Raising a lower bound with T1 and T2 operators, a few at a time: the valence electrons of SH at 1.80 Å

SH, with its nuclei 1.80 Å apart along z. We keep 7 electrons in 5 delocalized ROHF/cc-pVTZ orbitals of the doublet, named by their main parts, and freeze the other 10. Filled in the mean field: 1 = σ(S–H) + s(S), 2 = σ(S–H) − s(S), 3 = px(S). Half filled: 4 = py(S). Empty: 5 = σ*(S–H).

Let a_p and b_p remove an up and a down electron from orbital p, and E_pq = a_p†a_q + b_p†b_q. Then H = Σ h_pq E_pq + ½ Σ (pq|rs) (E_pq E_rs − δ_qr E_ps) is defined by these rounded integrals, with h_pq = h_qp and (pq|rs) = (qp|rs) = (rs|pq). Any others are set to zero. That can drop small repulsion integrals, apart from their mean field, which we add to h. With that and the rounding, this H is only a model of the active space. Energies are in millihartree.
h11 = −3378, h22 = −2682, h33 = −2793, h44 = −2822, h55 = −2359, h12 = 56, h15 = −219, h25 = −325
(11|11) = 507, (11|22) = 408, (11|33) = 464, (11|44) = 470, (11|55) = 394, (22|22) = 431, (22|33) = 359, (22|44) = 363, (22|55) = 439, (33|33) = 466, (33|44) = 420, (33|55) = 345, (44|44) = 482, (44|55) = 349, (55|55) = 486
(12|12) = 88, (13|13) = 98, (14|14) = 99, (15|15) = 55, (23|23) = 20, (24|24) = 20, (25|25) = 135, (34|34) = 26, (35|35) = 16, (45|45) = 16
(11|12) = −21, (11|15) = 47, (11|25) = 83, (22|12) = 30, (22|15) = 6, (22|25) = −21, (33|12) = −30, (33|15) = 41, (33|25) = 76, (44|12) = −32, (44|15) = 42, (44|25) = 78, (55|12) = 55, (55|15) = 11, (55|25) = −67
(12|15) = 35, (12|25) = −62, (13|23) = −18, (13|35) = 17, (14|24) = −19, (14|45) = 18, (15|25) = 24, (23|35) = 9, (24|45) = 9

E₀ is the lowest energy of this finite-basis H for 7 electrons with total spin 1/2. ⟨H⟩ is linear in the moments γ_pq = ⟨E_pq⟩ and Γ(pq|rs) = ⟨E_pq E_rs⟩ − δ_qr γ_ps, the spin-free one- and two-electron reduced density matrices (RDMs). As H is real, we can take the state to be real, with γ_pq = γ_qp and Γ(pq|rs) = Γ(rs|pq) = Γ(qp|sr). Minimizing ⟨H⟩ over all values of the moments that meet a chosen set of necessary conditions is a semidefinite program, and gives a lower bound (the variational 2-RDM method, or bootstrap).

Our operators are the excitations E_pq, the triplet excitations M_pq = √6 b_p†a_q, the singlet pairs S_pq = b_q a_p + b_p a_q, the triplet pairs T_pq = √6 a_q a_p, the hole pairs S† and T†, and c_p = √2 a_p and c†. The square roots only clear fractions. Averaging a state over all directions of its spin leaves γ and Γ unchanged, so we always do so, for trial states too. Then γ and Γ determine the averages of our operators' products, through ⟨a_p†a_q⟩ = γ_pq/2, ⟨a_p†b_r†b_s a_q⟩ = [2Γ(pq|rs) + Γ(ps|rq)]/6 and ⟨a_p†a_r†a_s a_q⟩ = [Γ(pq|rs) − Γ(ps|rq)]/6, and the same with a and b exchanged.

The N-representability conditions that we impose are:
- Sum rules, two for the number of electrons and one for the total spin: Σ γ_pp = 7, Σ_r Γ(pq|rr) = 6γ_pq and Σ Γ(pq|qp) = −12.
- The square O†O has ⟨O†O⟩ ≥ 0 for every real combination O of the operators in a chosen basis, so that their moment matrix ⟨A†B⟩ is positive semidefinite. It has a block for each type of operator, and the constant 1 counts as type E. Complete blocks give the P (S, T), Q (S†, T†) and G (E, M) conditions.

For a cubic operator O, the three-body terms cancel in the anticommutator {O†, O} = O†O + OO†, which we take as its square. So ⟨{O†, O}⟩ ≥ 0 is one more condition on the same moments (Erdahl). Cubic operators in the basis get blocks of their own, with entries ⟨{A†, B}⟩. The blocks Ec and Ma hold the products E_pq c_r (spin 1/2) and M_pq a_r (spin 3/2), and if complete they give the T2 condition. Sc and Ta hold S_pq c_r (spin 1/2) and T_pq a_r (spin 3/2), and give T1. Not all are independent, as S_pq c_r + S_qr c_p + S_rp c_q = 0. As in the T2′ condition, block Ec can also take linear operators L′ and L″, through ⟨(O + L′)†(O + L′) + (O + L″)(O + L″)†⟩ ≥ 0. We still write this as ⟨{O†, O}⟩, counting L′ and L″ among O's terms and marking them, as in c1′ and c1″.

This H is small enough to diagonalize, so we do that first. To make a trial state, we take the main kets of the exact lowest state, and optimize and round their amplitudes. This trial state, which we don't normalize, gives an upper bound. In its kets, pq creates the singlet pair a_p†b_q† + a_q†b_p†, pp creates a_p†b_p†, and a lone p creates a_p†.
ψ = 500|11 22 33 4⟩ − 104|11 33 55 4⟩ + 29|11 33 45 2⟩ + 16|12 33 55 4⟩ − 14|14 22 33 5⟩ − 14|22 33 55 4⟩ − 8|11 22 55 4⟩ + 5|11 25 33 4⟩ − 4|15 22 33 4⟩
Its energy is U ≈ −12283.888, and its correlation energy, counted from its first ket, is 33. The orbitals hold 2.00, 1.91, 2.00, 1.00 and 0.09 electrons. By the gap we mean U minus the lower bound, and by a gain or loss a rise or fall of the lower bound. We also use E₀ to judge our progress and decide when to stop.

We start with every linear and quadratic operator in the basis. The bound is then −12285.075.

At each step we look for single operators or small groups that would rule out the current minimizer, and shortlist them, mainly by cheap estimates that use ψ. We try each candidate by solving again, and keep the one that raises the bound most per operator. Those that we show or work through are picked afterwards: the winner, and a sample that favours large gains and violations. Choices are made before rounding, and ties or very near ties are broken arbitrarily. Gains, losses and computed bounds follow from the rounded gaps, so a very small gain or loss shows as zero. Moments, matrix entries, weights and other diagnostics are each rounded from unrounded values, so they can disagree in the last digits, or show as zero when small. Numbers are computed in floating point unless they are called proved. Proved bounds are rounded outwards, and the windows between them come from the printed numbers, as do percentages. By the minimizer we mean the optimal moments, taken near their analytic centre if they aren't unique.

The dual solution is a certificate: it writes ⟨H⟩ as the bound plus nonnegative terms, such as weighted squares. A term's slack is its value in ψ, so the slacks add up to the gap and show where the bound, or ψ, falls short. In a tight certificate, an operator's square can therefore have a large weight only if the operator nearly annihilates ψ. A certificate's split into squares isn't unique, so squares that we quote in different places can come from different splits. In tables, O combines the new operators, and perhaps some already in the basis, so that its square has a negative average at the minimizer.

Step 1. The gap is 1.187. We try 22 candidates, and show 9.
Terms with most slack, taking at most one from each block: the square of M25 + 0.82 M15 + 0.47 M11 − 0.44 M12 + … with weight 62 has 0.55; the square of S33† + 0.76 S11† − 0.45 S12† + 0.3 S22† + … with weight 42 has 0.14; the square of S25 − 0.52 S55 + 0.2 S15 − 0.09 S22 + … with weight 51 has 0.14.
The off-diagonal moments that lower the minimizer's energy most, relative to ψ, are Γ(25|33) = −0.065 (−0.058 in ψ; coefficient 152 in ⟨H⟩, counting every term with this moment), Γ(11|25) = −0.064 (−0.058 in ψ; coefficient 166 in ⟨H⟩) and Γ(35|35) = −0.08 (−0.03 in ψ; coefficient 16 in ⟨H⟩).
add | O | ⟨{O†, O}⟩ | in ψ | gain
E24c5, E54c5, E55c4 | E54c5 + 0.4 E55c4 + 0.1 E24c5 | −0.017 | 0.012 | 0.009
E42c2, E42c5, E45c2 | E42c5 − 0.9 E45c2 − 0.3 E42c2 | −0.043 | 0.042 | 0.059
E42c5, E45c2, E45c5 | E42c5 − 0.9 E45c2 + 0.3 E45c5 | −0.043 | 0.042 | 0.058
M22a5, M42a4 | M22a5 − 0.1 M42a4 | −0.0093 | 0.015 | 0.033
M44a5, M51a5, M52a5 | M52a5 + 0.4 M51a5 − 0.1 M44a5 | −0.023 | 0.011 | 0.257
M44a5, M52a5 | M52a5 − 0.1 M44a5 | −0.016 | 0.012 | 0.158
S22c4, S24c5, S45c2 | S24c5 − 0.9 S45c2 + 0.1 S22c4 | −0.042 | 0.030 | 0.062
S24c5, S45c2, S55c4 | S24c5 − 0.9 S45c2 − 0.1 S55c4 | −0.042 | 0.031 | 0.061
S24c5, S55c4 | S24c5 − 0.06 S55c4 | −0.012 | 0.0091 | 0.003
We keep M44a5, M51a5 and M52a5. The new certificate has M44a5 in the square of M52a5 + 0.4 M51a5 − 0.11 M44a5, with weight 27, and its cross terms with M44a5 supply 12 of the coefficient 18 of Γ(24|45) in ⟨H⟩.

Step 2. The gap is 0.930. We try 22 candidates, and show 7.
Slack in each block or other part of the certificate, leaving out any that rounds to zero: E 0.06, M 0.29, S 0.11, S† 0.11, T† 0.04, Ma 0.32.
(a) The minimizer has Γ(45|54) = −0.057 (−0.039 in ψ; coefficient 16 in ⟨H⟩) and Γ(24|45) = −0.118 (−0.087 in ψ; coefficient 18 in ⟨H⟩). For A = E45c2, B = E42c2 and C = E45c5,
⟨{A†, A}⟩ = 2γ44 − Γ(22|44) + Γ(22|55) + 2Γ(45|54) = 0.003
⟨{A†, B}⟩ = Γ(22|25) + Γ(24|45) = −0.16, ⟨{B†, B}⟩ = γ44 + Γ(22|22) − Γ(22|44) = 0.99
⟨{A†, C}⟩ = −Γ(24|45) − Γ(25|44) + Γ(25|55) = 0.16, ⟨{B†, C}⟩ = Γ(25|25) = −0.39, ⟨{C†, C}⟩ = γ44 − Γ(44|55) + Γ(55|55) = 0.99
So O = A + 0.1B − 0.1C has ⟨{O†, O}⟩ = −0.033, against 0.0063 in ψ.
Adding E42c2, E45c2 and E45c5 gains 0.032, though none of them helps alone.
(b) The minimizer has Γ(24|45) = −0.118 (−0.087 in ψ; coefficient 18 in ⟨H⟩) and Γ(14|45) = −0.069 (−0.050 in ψ; coefficient 36 in ⟨H⟩). For A = M52a5, B = M51a5, C = M44a5 and D = M51a2,
⟨{A†, A}⟩ = 3γ55 − Γ(22|55) − 2Γ(25|52) − 3Γ(55|55) = 0.0274
⟨{A†, B}⟩ = −Γ(12|55) − 2Γ(15|52) = 0.0035, ⟨{B†, B}⟩ = 3γ55 − Γ(11|55) − 2Γ(15|51) − 3Γ(55|55) = 0.0242
⟨{A†, C}⟩ = −2Γ(24|45) − Γ(25|44) = 0.2697, ⟨{B†, C}⟩ = −2Γ(14|45) − Γ(15|44) = 0.125, ⟨{C†, C}⟩ = 3γ44 − 3Γ(44|44) − Γ(44|55) − 2Γ(45|54) = 2.99
⟨{A†, D}⟩ = Γ(12|25) − Γ(15|22) + 3Γ(15|55) = −0.041, ⟨{B†, D}⟩ = Γ(11|25) − Γ(12|51) − 3Γ(25|55) = −0.126, ⟨{C†, D}⟩ = 0, ⟨{D†, D}⟩ = 3γ55 + Γ(11|22) − 2Γ(11|55) − Γ(12|21) − Γ(15|51) − 2Γ(22|55) − Γ(25|52) = 5.70
So O = A + 0.5B − 0.11C + 0.02D has ⟨{O†, O}⟩ = −0.0018, against 0.012 in ψ.
Adding M51a2 gains 0.039.
Gains from other candidates: M21a5 → 0.032; M31a3 → 0.000; M32a3 → 0.000; S22c4 and S45c2 → 0.013; S22c4, S45c2 and S55c4 → 0.030.
We keep M51a2, which takes two electrons from σ(S–H) + s(S) and σ(S–H) − s(S) and puts one into σ*(S–H).

Step 3. The gap is 0.891. We try 22 candidates, and show 5.
Gains from some candidates: E42c2, E45c2 and E45c5 → 0.030; E45c2 and E45c5 → 0.012; M22a5 and M42a4 → 0.058; S22c4 and S45c2 → 0.012; S22c4, S45c2 and S55c4 → 0.028.
A larger group can help where its members can't. So when progress is slow, we may also add many of a block's operators at once, and repeatedly drop those that the certificate needs least. Of the groups along the way that are small enough for one step (never over 14) and keep over 15% of the gain that the pruning starts with, we take the one that gains most per operator. Blocks that are hardly violated or lack fewer than four operators are left out. A dash means that the operators added gain too little to be worth pruning, or that pruning left no such group. In block Ec the pruning starts from only 64 of the missing operators.
block | lowest eigenvalue if complete | missing operators | gain from all | group left by pruning | its gain | per operator
Ec | −0.045 | 135 | 0.880 | E11c5, E21c5, E22c5, E25c2, E33c5, E42c4, E45c4, E51c2, E52c2, E52c5, E55c2, c5′ | 0.091 | 0.0076
Ma | −0.027 | 46 | 0.229 | M11a5, M12a5, M41a4 | 0.098 | 0.033
Sc | −0.066 | 50 | 0.402 | S11c5, S12c5, S22c1, S22c5, S25c1, S33c1, S33c2, S33c5, S55c1, S55c2 | 0.275 | 0.028
We keep M11a5, M12a5 and M41a4.

Step 4. The gap is 0.793. We try 22 candidates, and show 6.
(a) The minimizer has Γ(45|54) = −0.047 (−0.039 in ψ; coefficient 16 in ⟨H⟩) and Γ(24|45) = −0.118 (−0.087 in ψ; coefficient 18 in ⟨H⟩). For A = S45c2, B = S22c4 and C = S55c4,
⟨{A†, A}⟩ = 4 − 2γ22 − 2γ44 − 2γ55 + Γ(22|44) + Γ(22|55) + 2Γ(44|55) + 2Γ(45|54) = 0.020
⟨{A†, B}⟩ = 2γ25 − 2Γ(22|25) − 2Γ(24|45) − 2Γ(25|44) = 0.32, ⟨{B†, B}⟩ = 8 − 8γ22 − 4γ44 + 4Γ(22|22) + 4Γ(22|44) = 3.97
⟨{A†, C}⟩ = 2γ25 + 2Γ(24|45) − 2Γ(25|55) = −0.32, ⟨{B†, C}⟩ = 4Γ(25|25) = −1.57, ⟨{C†, C}⟩ = 8 − 4γ44 − 8γ55 + 4Γ(44|55) + 4Γ(55|55) = 3.97
So O = A − 0.06B + 0.06C has ⟨{O†, O}⟩ = −0.017, against 0.0087 in ψ.
Adding S22c4, S45c2 and S55c4 gains 0.008, though none of them helps alone.
(b) The minimizer has Γ(24|45) = −0.118 (−0.087 in ψ; coefficient 18 in ⟨H⟩). For A = M22a5, B = M12a5, C = M42a4 and D = M51a2,
⟨{A†, A}⟩ = 3γ22 − 3Γ(22|22) − Γ(22|55) − 2Γ(25|52) = 0.02949
⟨{A†, B}⟩ = 3γ12 − 3Γ(12|22) − 2Γ(12|55) − Γ(15|52) = 0.01223, ⟨{B†, B}⟩ = 3γ11 − 2Γ(11|22) − 2Γ(11|55) − Γ(12|21) − Γ(15|51) + Γ(22|55) − Γ(25|52) = 0.0213
⟨{A†, C}⟩ = −2Γ(24|45) − Γ(25|44) = 0.2684, ⟨{B†, C}⟩ = −2Γ(14|45) − Γ(15|44) = 0.1180, ⟨{C†, C}⟩ = 3γ44 − Γ(22|44) − 2Γ(24|42) − 3Γ(44|44) = 2.977
⟨{A†, D}⟩ = 3Γ(15|25) = −0.1794, ⟨{B†, D}⟩ = 3Γ(15|15) = −0.170, ⟨{C†, D}⟩ = 2Γ(14|45) + Γ(15|44) = −0.118, ⟨{D†, D}⟩ = 3γ55 + Γ(11|22) − 2Γ(11|55) − Γ(12|21) − Γ(15|51) − 2Γ(22|55) − Γ(25|52) = 5.70
So O = A + 0.3B − 0.1C + 0.04D has ⟨{O†, O}⟩ = −0.00061, against 0.0080 in ψ.
Adding M22a5 and M42a4 gains 0.053, and separately they gain 0.011 and 0.020.
Gains from other candidates: E41c2, E42c2 and E45c2 → 0.005; E42c2, E45c2 and E45c5 → 0.010; M42a4 → 0.020; S14c2, S22c4 and S45c2 → 0.004.
We keep M22a5 and M42a4. To see why M22a5 and M42a4 go together, note that M22a5|11 33 45 2⟩ = M42a4|11 22 33 4⟩. These kets have amplitudes 29 and 500 in ψ, so they cancel in M22a5 − 0.058 M42a4. Its square averages to 0.012 in ψ, against 0.025 for M22a5 alone. The new certificate has M42a4 in the square of M11a5 − 0.51 M52a5 − 0.45 M12a5 − 0.43 M22a5 + 0.06 M44a5 + 0.06 M42a4 + …, with weight 26, and its cross terms with M42a4 supply 2.9 of the coefficient 18 of Γ(24|45) in ⟨H⟩.

Step 5. The gap is 0.740. We try 24 candidates, and show 4.
Terms with most slack: the square of M52a5 + 0.42 M51a5 + 0.35 M22a5 − 0.11 M44a5 + … with weight 22 has 0.27; the square of M15 + 0.62 M25 − 0.61 M12 + 0.19 M22 + … with weight 50 has 0.15.
Gains from some candidates: E42c2, E45c2 and E45c5 → 0.004; M21a5 → 0.013; S12c5, S22c5 and S33c5 → 0.066; S22c4, S45c2 and S55c4 → 0.003.
We again add many operators at once and prune them. In block Ec the pruning starts from only 64 of the missing operators.
block | lowest eigenvalue if complete | missing operators | gain from all | group left by pruning | its gain | per operator
Ec | −0.019 | 135 | 0.729 | – | – | –
Ma | −0.0075 | 41 | 0.078 | M21a5, M33a5 | 0.024 | 0.012
Sc | −0.022 | 50 | 0.305 | S11c2, S11c5, S22c1, S22c5, S25c1, S33c1, S33c2, S33c5, S44c1, S55c1, S55c2 | 0.105 | 0.010
We keep S12c5, S22c5 and S33c5.

Step 6. The gap is 0.674. We try 23 candidates, and show 6.
The minimizer has γ55 = 0.0965 (0.0947 in ψ). For A = S12c5, B = S22c5, C = S25c1 and D = S33c5,
⟨{A†, A}⟩ = 4 − 2γ11 − 2γ22 − 2γ55 + 2Γ(11|22) + Γ(11|55) + 2Γ(12|21) + Γ(22|55) = 0.01637
⟨{A†, B}⟩ = −4γ12 + 4Γ(12|22) + 2Γ(12|55) = −0.01293, ⟨{B†, B}⟩ = 8 − 8γ22 − 4γ55 + 4Γ(22|22) + 4Γ(22|55) = 0.01499
⟨{A†, C}⟩ = −2 + γ11 + γ22 + γ55 − Γ(11|22) − Γ(12|21) + Γ(15|51) − Γ(22|55) − Γ(25|52) = −0.00653, ⟨{B†, C}⟩ = 2γ12 − 2Γ(12|22) + 2Γ(15|52) = 0.00301, ⟨{C†, C}⟩ = 4 − 2γ11 − 2γ22 − 2γ55 + Γ(11|22) + Γ(11|55) + 2Γ(22|55) + 2Γ(25|52) = 0.0070
⟨{A†, D}⟩ = 4Γ(13|23) = 0.0056, ⟨{B†, D}⟩ = 4Γ(23|23) = 0.0381, ⟨{C†, D}⟩ = −2Γ(13|23) = −0.0028, ⟨{D†, D}⟩ = 8 − 8γ33 − 4γ55 + 4Γ(33|33) + 4Γ(33|55) = 0.381
So O = A + B + 0.4C − 0.1D has ⟨{O†, O}⟩ = −0.00090, against 0.0018 in ψ.
Adding S25c1 gains 0.014.
Other candidates:
add | O | ⟨{O†, O}⟩ | in ψ | gain
M21a5 | M21a5 − 0.49 M22a5 − 0.22 M51a2 − 0.07 M41a4 + 0.03 M42a4 | −0.00035 | 0.0031 | 0.004
S15c2 | S22c5 + 0.5 S12c5 − 0.5 S15c2 − 0.1 S33c5 | −0.00092 | 0.0016 | 0.014
S22c1 | S22c5 + 0.9 S12c5 − 0.1 S33c5 − 0.02 S22c1 | −0.0019 | 0.0020 | 0.028
S55c1 | S22c5 + 0.9 S12c5 − 0.1 S33c5 + 0.1 S55c1 | −0.0021 | 0.0020 | 0.031
S55c2 | S22c5 + 0.8 S12c5 − 0.11 S33c5 − 0.1 S55c2 | −0.00025 | 0.0027 | 0.004
We keep S55c1, which takes three electrons from σ(S–H) + s(S) and σ*(S–H).

Step 7. The gap is 0.643. We try 33 candidates, and show 6.
Slack by part: E 0.03, M 0.14, S 0.06, S† 0.06, T† 0.02, Ma 0.30, Sc 0.03.
add | O | ⟨{O†, O}⟩ | in ψ | gain
E24c5, E52c4, E54c5, E55c4 | E54c5 + 0.5 E55c4 + 0.1 E24c5 + 0.04 E52c4 | −0.0052 | 0.0085 | 0.001
E24c5, E54c5, E55c4 | E54c5 + 0.45 E55c4 + 0.12 E24c5 | −0.0023 | 0.011 | 0.000
E41c2, E42c2, E45c2, E45c5 | E45c2 + 0.1 E42c2 − 0.1 E45c5 + 0.05 E41c2 | −0.013 | 0.0042 | 0.005
M21a5 | M21a5 − 0.3 M22a5 − 0.21 M51a2 − 0.07 M41a4 + 0.02 M42a4 | −0.00029 | 0.0035 | 0.003
S22c1, S33c1, S33c2, S55c2 | S55c1 + 0.9 S55c2 + 0.18 S22c1 + 0.02 S33c1 + 0.02 S33c2 | −0.0070 | 0.0012 | 0.056
S55c2 | S22c5 + 0.8 S12c5 + 0.3 S55c2 + 0.12 S55c1 − 0.1 S33c5 | −0.00052 | 0.0020 | 0.008
We keep S22c1, S33c1, S33c2 and S55c2. The new certificate has S33c1 in the square of S22c5 + 0.86 S12c5 + 0.85 S55c1 + 0.018 S33c1 + …, with weight 16.

Step 8. The gap is 0.587. We try 23 candidates, and show 8.
(a) The minimizer has Γ(25|52) = −0.0103 (−0.0092 in ψ; coefficient 135 in ⟨H⟩). For A = S12c5, B = S15c2, C = S11c5 and D = S22c1,
⟨{A†, A}⟩ = 4 − 2γ11 − 2γ22 − 2γ55 + 2Γ(11|22) + Γ(11|55) + 2Γ(12|21) + Γ(22|55) = 0.0159
⟨{A†, B}⟩ = −2 + γ11 + γ22 + γ55 − Γ(11|22) − Γ(11|55) − Γ(12|21) − Γ(15|51) + Γ(25|52) = −0.00985, ⟨{B†, B}⟩ = 4 − 2γ11 − 2γ22 − 2γ55 + Γ(11|22) + 2Γ(11|55) + 2Γ(15|51) + Γ(22|55) = 0.0084
⟨{A†, C}⟩ = −4γ12 + 4Γ(11|12) + 2Γ(12|55) = −0.0567, ⟨{B†, C}⟩ = 2γ12 − 2Γ(11|12) + 2Γ(15|52) = 0.0243, ⟨{C†, C}⟩ = 8 − 8γ11 − 4γ55 + 4Γ(11|11) + 4Γ(11|55) = 0.35
⟨{A†, D}⟩ = 2γ25 + 2Γ(12|51) − 2Γ(22|25) = 0.079, ⟨{B†, D}⟩ = 2γ25 − 2Γ(11|25) − 2Γ(12|51) − 2Γ(22|25) = 0.077, ⟨{C†, D}⟩ = −4Γ(12|52) = −0.01, ⟨{D†, D}⟩ = 8 − 4γ11 − 8γ22 + 4Γ(11|22) + 4Γ(22|22) = 7.58
So O = A + B + 0.1C − 0.02D has ⟨{O†, O}⟩ = −0.0015, against 0.0016 in ψ.
Adding S11c5 and S15c2 gains 0.067, and separately they gain 0.006 and 0.014.
(b) The minimizer has Γ(24|45) = −0.120 (−0.087 in ψ; coefficient 18 in ⟨H⟩) and Γ(45|54) = −0.044 (−0.039 in ψ; coefficient 16 in ⟨H⟩). For A = S45c2, B = S22c4 and C = S55c4,
⟨{A†, A}⟩ = 4 − 2γ22 − 2γ44 − 2γ55 + Γ(22|44) + Γ(22|55) + 2Γ(44|55) + 2Γ(45|54) = 0.021
⟨{A†, B}⟩ = 2γ25 − 2Γ(22|25) − 2Γ(24|45) − 2Γ(25|44) = 0.32, ⟨{B†, B}⟩ = 8 − 8γ22 − 4γ44 + 4Γ(22|22) + 4Γ(22|44) = 3.97
⟨{A†, C}⟩ = 2γ25 + 2Γ(24|45) − 2Γ(25|55) = −0.32, ⟨{B†, C}⟩ = 4Γ(25|25) = −1.57, ⟨{C†, C}⟩ = 8 − 4γ44 − 8γ55 + 4Γ(44|55) + 4Γ(55|55) = 3.97
So O = A − 0.06B + 0.06C has ⟨{O†, O}⟩ = −0.016, against 0.0087 in ψ.
Adding S22c4, S45c2 and S55c4 gains 0.009, though none of them helps alone.
Gains from other candidates: M21a5 → 0.023; S11c5 and S25c1 → 0.067; S11c5, S25c1 and S44c2 → 0.083; S15c2 → 0.014; S25c1 → 0.014; S44c2 → 0.011.
We keep S11c5 and S15c2. The new certificate has S11c5 in the square of S12c5 + 0.94 S15c2 + 0.32 S55c2 + 0.09 S11c5 + …, with weight 44, and its cross terms with S11c5 supply 15 of the coefficient 48 of Γ(15|52) in ⟨H⟩.

Step 9. The gap is 0.520. We try 23 candidates, and show 4.
Terms with most slack: the square of M15 + 0.95 M25 − 0.39 M12 − 0.23 M52 + … with weight 47 has 0.20; the square of M11a5 − 0.67 M22a5 − 0.52 M12a5 − 0.52 M52a5 + … with weight 17 has 0.11; the square of S12c5 + 0.7 S15c2 + 0.44 S55c1 + 0.43 S55c2 + … with weight 49 has 0.08.
Gains from some candidates: E41c2, E42c2 and E45c2 → 0.000; E42c2, E45c2 and E45c5 → 0.003; M21a5 → 0.019; S44c2 → 0.016.
We again add many operators at once and prune them. In block Ec the pruning starts from only 64 of the missing operators.
block | lowest eigenvalue if complete | missing operators | gain from all | group left by pruning | its gain | per operator
Ec | −0.018 | 135 | 0.509 | E11c5, E21c5, E22c5, E32c3, E33c2, E41c4, E42c4, E52c2, E55c5, c5′ | 0.209 | 0.021
Ma | −0.011 | 41 | 0.078 | M21a5, M32a3 | 0.020 | 0.010
Sc | −0.025 | 40 | 0.085 | S11c2, S44c1 | 0.018 | 0.0090
We keep E11c5, E21c5, E22c5, E32c3, E33c2, E41c4, E42c4, E52c2, E55c5 and c5′.

At steps 2 and 4 we also tried adding many operators at once and pruning them, but got no better small group. With 29 operators added, the bound is −12284.199 and the gap is 0.311. We stop here to keep the program small.

Gains from completing one block: Ec → 0.300; Ma → 0.038; Sc → 0.037; Ta → 0.000.
Completing every cubic block would leave a gap of 0.010.

To see which of the first 8 choices still matter, we take each out of the final basis in turn:
operators | gain when added | loss if removed now
M44a5, M51a5, M52a5 | 0.257 | 0.001
M51a2 | 0.039 | 0.085
M11a5, M12a5, M41a4 | 0.098 | 0.085
M22a5, M42a4 | 0.053 | 0.023
S12c5, S22c5, S33c5 | 0.066 | 0.138
S55c1 | 0.031 | 0.206
S22c1, S33c1, S33c2, S55c2 | 0.056 | 0.214
S11c5, S15c2 | 0.067 | 0.030

Call an orbital full if it holds over 1.5 electrons in ψ, empty if under 0.5, and otherwise half-full. This is what the bound loses when a whole class of operators is taken out of the basis, leaving aside the constant and any linear operators:
block | takes electrons from | puts them into | operators | loss
Ec | empty, full | full | 3 | 0.200
Ec | full, full | full | 2 | 0.209
Ec | full, half-full | half-full | 2 | 0.209
Ec | full, full | empty | 1 | 0.209
Ec | empty, empty | empty | 1 | 0.148
Ma | empty, full | full | 3 | 0.085
Ma | full, half-full | half-full | 2 | 0.085
Ma | empty, half-full | half-full | 1 | 0.000
Ma | full, full | empty | 1 | 0.085
Ma | empty, full | empty | 2 | 0.001
Sc | empty, full, full | – | 5 | 0.149
Sc | full, full, full | – | 3 | 0.187
Sc | empty, empty, full | – | 2 | 0.217

The sum-of-squares certificate for the conditions that we chose, rounded to rational numbers and verified in exact arithmetic, proves E₀ ≥ −12284.200. These are some of its main squares:
weight | operator | slack
110 | M15 + 0.16 M25 − 0.11 M12 − 0.08 M33 + … | 0.070
93 | E25 − 0.32 E55 − 0.28 E11 + 1.39 + … | 0.008
9.5 | S55 + 0.27 S44 + 0.21 S22 + 0.06 S12 + … | 0.007
139 | c5′ − 0.33 E55c5 + 0.19 E52c2 − 0.14 E22c5 + … | 0.092
43 | M11a5 − 0.48 M12a5 − 0.13 M22a5 − 0.05 M51a2 + … | 0.021
21 | S55c2 + 0.99 S12c5 + 0.94 S55c1 + 0.64 S22c5 + … | 0.046
Note that S55|11 33 55 4⟩ = S22|11 22 33 4⟩. These kets have amplitudes −104 and 500 in ψ, so they cancel in S55 + 0.21 S22. Its square averages to 0.012 in ψ, against 0.18 for S55 alone.
Note that M11a5|12 33 55 4⟩ = M51a2|11 22 33 4⟩. These kets have amplitudes 16 and 500 in ψ, so they cancel in M11a5 − 0.032 M51a2. Its square averages to 0.0045 in ψ, against 0.010 for M11a5 alone.
Since S55c2 takes an electron from the nearly empty σ*(S–H), and its adjoint puts an electron into the nearly full σ(S–H) − s(S), both nearly annihilate ψ, and its square averages to only 0.016 there.

With the trial state, we have proved −12284.200 ≤ E₀ ≤ −12283.888, a window of 0.312, or 0.95% of ψ's correlation energy. Our earlier diagonalization gave E₀ ≈ −12283.898, so the lower bound is off by 0.302 and the upper by 0.010.